Quantum bond vibrations in a C₁₉H₁₅ skeleton with two six-membered rings and one eight-membered ring

In a Su–Schrieffer–Heeger model without Coulomb terms, 19 π electrons in all, each of spin ½, move on 19 carbon atoms, bonded along 1–2–3–4–5–6–7–8–9–10–11–12–13–14–7, 2–19–18–17–16–3, 4–15–8. The one-electron matrix h has −t on each of the 21 bonds, and each t is the coordinate of its own untruncated oscillator, with the potential (t − 1)²/κ and the quantum ω. In units of an unstrained bond's hopping, κ = 0.6 and ω = 0.1. Enclose the ground energy E, counted from the free oscillators' zero-point energy.

Bounds are rounded outwards (lower ones down, upper ones up), and both terms of a bond's energy are rounded so as to lower it. The tables' gaps come from the printed numbers.

At t = 1, det(x + h) = x(x − 1)(x + 1)(x² − 2)(x¹⁴ − 18x¹² + 126x¹⁰ − 435x⁸ + 773x⁶ − 661x⁴ + 211x² − 6). The occupied Hückel levels are −2.392, −2.152, −1.760, −1.521, −1.414, −1.247, −1.000, −0.804, −0.177, 0, the last singly, which before rounding give −24.936. A Lewis structure that doubles 2–19, 3–16, 4–15, 5–6, 7–14, 8–9, 10–11, 12–13, 17–18, at t = 1.6, gives E ≤ −9·2.6 = −23.4.

At any geometry the electrons' energy is at least −tr|X|, with X = h − μ, and tr|X| ≤ tr(A + XA⁻¹X)/2 for every matrix A > 0. That is quadratic in the t's, so H lies above a set of softened harmonic oscillators. For μ = 0 and a diagonal A, each atom adds −A/2. A bond gains −ct², with c the mean of 1/A on its two atoms, and its ground energy is −c/(1 − κc) + (ω/2)(√(1 − κc) − 1).
A = 2.1, as in McClelland's bound, gives E ≥ −19·1.05 − 21(0.6667 + 0.0078) = −34.1145. Better, take A = 1.5 on the one atom with one bond, 2 on the 13 atoms with two bonds and 2.4 on the five atoms with three bonds:
one bond of type 1–3: c = 13/24, 1 − κc = 27/40, energy −0.8025 − 0.009
nine bonds of type 2–2: c = 1/2, 1 − κc = 7/10, energy −0.7143 − 0.0082
eight bonds of type 2–3: c = 11/24, 1 − κc = 29/40, energy −0.6322 − 0.0075
three bonds of type 3–3: c = 5/12, 1 − κc = 3/4, energy −0.5556 − 0.0067
So E ≥ −(1·1.5 + 13·2 + 5·2.4)/2 − 1·0.8115 − 9·0.7225 − 8·0.6397 − 3·0.5623 = −33.8685.

From above, relaxing the bonds to t = 1 + κp, with p the bond order, moves the levels to −3.20, −2.89, −2.42, −2.08, −1.89, −1.72, −1.40, −1.14, −0.44, 0, at an elastic cost of 4.751. From the unrounded levels, that determinant gives E ≤ −29.620, and mixing in states with one phonon and one electron–hole pair gives E ≤ −29.684 (30 ms). The tables give upper minus lower bound relative to the upper bound's gain over Hückel, here 4.748. The choice A = |X|, with μ at the Fermi level, makes the inequality exact at one geometry, but here μ lies on the half-filled level, so |X| is singular. The first two rows are worked above, and the last bound is a separate certificate with a full matrix A.
A | E ≥ | gap
a number | −34.1145 | 93%
by number of bonds | −33.8685 | 88%
optimized (30 ms) | −30.084 | 8.4%

The optimized A leaves frequencies of 0.20 to 0.86 times ω. Against the determinant it loses 0.464, 31% of that in the potential's minimum and 69% in zero-point energy, while the phonon admixture gains 0.064. Uncertified:
bonds | relaxed t | mean t in the lower bound
1–2 | 1.43 | 1.42
2–3 | 1.27 | 1.27
2–19 | 1.29 | 1.29
3–4 | 1.25 | 1.25
3–16 | 1.37 | 1.37
4–5 | 1.36 | 1.36
4–15 | 1.34 | 1.34
5–6 | 1.40 | 1.40
6–7 | 1.38 | 1.37
7–8 | 1.33 | 1.31
7–14 | 1.22 | 1.23
8–9 | 1.19 | 1.21
8–15 | 1.42 | 1.41
9–10 | 1.52 | 1.50
10–11, 12–13 | 1.23 | 1.25
11–12 | 1.51 | 1.48
13–14 | 1.51 | 1.49
16–17 | 1.41 | 1.41
17–18 | 1.35 | 1.35
18–19 | 1.45 | 1.44

one change | range of relaxed t | E ≥, optimized A | E ≤ | gap
ω = 0.03 | as above | −29.854 | −29.640 | 4.5%
ω = 0.3 | as above | −30.676 | −29.792 | 18%
ω = 0.5 | as above | −31.208 | −29.881 | 27%
ω = 1 | as above | −32.402 | −30.056 | 46%
κ = 0.1 | 1.04 to 1.08 | −25.835 | −25.721 | 15%
κ = 0.2 | 1.07 to 1.16 | −26.692 | −26.509 | 12%
κ = 0.3 | 1.11 to 1.25 | −27.543 | −27.299 | 10%
κ = 1.2 | 1.33 to 2.09 | −35.195 | −34.519 | 7.1%
κ = 1.5 | 1.39 to 2.38 | −37.773 | −36.963 | 6.7%